Quantum free energy of two quartic oscillators with a biquadratic coupling at T = 1/2

With ħ and Boltzmann's constant 1, H = (p_x² + p_y²)/2 + V on the whole plane, and V = (1/2)x² + (9/2)y² + (1/2)x⁴ + (1/2)y⁴ + 2x²y². Bound F = −T ln Z, where Z = tr e^(−H/T).

Bounds are rounded outwards (lower ones down, upper ones up), and the gaps between them come from the printed numbers, unless stated otherwise.

Take a Gaussian state centred at 0 with covariances [2/7, 0; 0, 1/7] in position and [20/21, 0; 0, 37/21] in momentum. By Wick, ⟨x⁴⟩ = 12/49, ⟨x²y²⟩ = 2/49, ⟨y⁴⟩ = 3/49, ⟨x²⟩ = 2/7 and ⟨y²⟩ = 1/7, so ⟨H⟩ = 19/14 + 6/49 + 4/49 + 3/98 + 1/7 + 9/14 = 233/98. The covariances' product has eigenvalues (n + ½)² = 37/147, 40/147, and those Bose occupations give the entropy S = Σ[(n + 1)ln(n + 1) − n ln n] ≈ 0.1174. Any state has ⟨H⟩ − TS ≥ F (Gibbs–Bogoliubov), so F ≤ 2.3189.

Oscillator states |n,m⟩ of frequencies 7/4 and 13/4 have ⟨H⟩ ≈ 0.24490n² + 0.35165nm + 0.071006m² + 1.5814n + 3.2564m + 2.3310, whose lowest values are 2.331, 4.157, 5.658, 6.473, 7.836, 9.128. By Peierls's inequality their Boltzmann factors sum to at most Z, so all those with n, m ≤ 17 together give F ≤ 2.3175.

From below, V = (9/10)x² + (47/10)y² − 1/10 + P with P = (1/2)(x² − 2/5)² + (1/2)(y² − 1/5)² + 2(xy)² ≥ 0. Dropping P lowers every level, and leaves a harmonic well with floor −1/10 and ω² = 9/5, 47/5. The floor plus Σ T ln(2 sinh(ω/2T)), about −0.1000 + 0.6354 + 1.5319, gives F ≥ 2.0673.

Golden–Thompson, tr e^(A+B) ≤ tr e^A e^B, puts F above its classical value: Z ≤ (T/2π) ∫e^(−V/T). The first factor is 0.07958, and interval arithmetic puts the integral at most 0.76688, so F ≥ 1.3982.

Jensen's inequality for paths about their centroid (Feynman–Hibbs) smears V with variance 1/(12T) = 1/6 into (1/2)x⁴ + 2x²y² + (1/2)y⁴ + (4/3)x² + (16/3)y² + 35/36. The same formula then bounds Z from below, with an integral of at least 0.07584, so F ≤ 2.5551.

Another split, picked for its gap in a larger basis, is V = (5/2)x² + (11/2)y² − 5/2 + P with P = (1/2)(x² − 2)² + (1/2)(y² − 1)² + 2(xy)². Now keep P, and let Π project on the harmonic well's states of few quanta. The levels of ΠHΠ bound F from above. Replacing P by the smaller PΠ(ΠPΠ)⁻¹ΠP (Bazley–Fox) bounds it from below, and changes only finitely many harmonic levels, so the rest sum exactly. Gaps are relative to the estimated mean energy above V's minimum, Δ ≈ 2.38.
quanta | states | F ≥ | F ≤ | gap/Δ | time
1 | 3 | 2.289 | 2.341 | 2.2% | <0.01 s
2 | 6 | 2.3066 | 2.3135 | 0.29% | <0.01 s
4 | 15 | 2.30827 | 2.30895 | 0.029% | <0.01 s
6 | 28 | 2.308426 | 2.308474 | 0.0020% | 0.01 s
8 | 45 | 2.3084362 | 2.3084412 | 0.00021% | 0.02 s
12 | 91 | 2.3084371 | 2.3084373 | 8.4×10⁻⁶% | 0.04 s
With 15 states the first levels lie in [2.3237, 2.3239], [4.08, 4.11], [5.62, 5.64], [6.17, 6.21], [7.64, 7.67], [8.44, 8.59]. With the first split, 45 states would leave an unrounded gap of 0.0051% of Δ.

These are the bounds on F over a range of temperatures, with each simple method's parameters chosen anew.
T | harmonic: F ≥ | classical: F ≥ | 91 states | Gaussian: F ≤ | Peierls: F ≤ | Hibbs: F ≤
1 | 1.766 | 1.539 | [2.110, 2.111] | 2.133 | 2.127 | 2.157
1/2 | 2.067 | 1.398 | [2.308, 2.309] | 2.319 | 2.318 | 2.556
1/4 | 2.102 | 1.020 | [2.323, 2.324] | 2.331 | 2.331 | 3.420
1/8 | 2.103 | 0.673 | [2.323, 2.324] | 2.333 | 2.331 | 6.376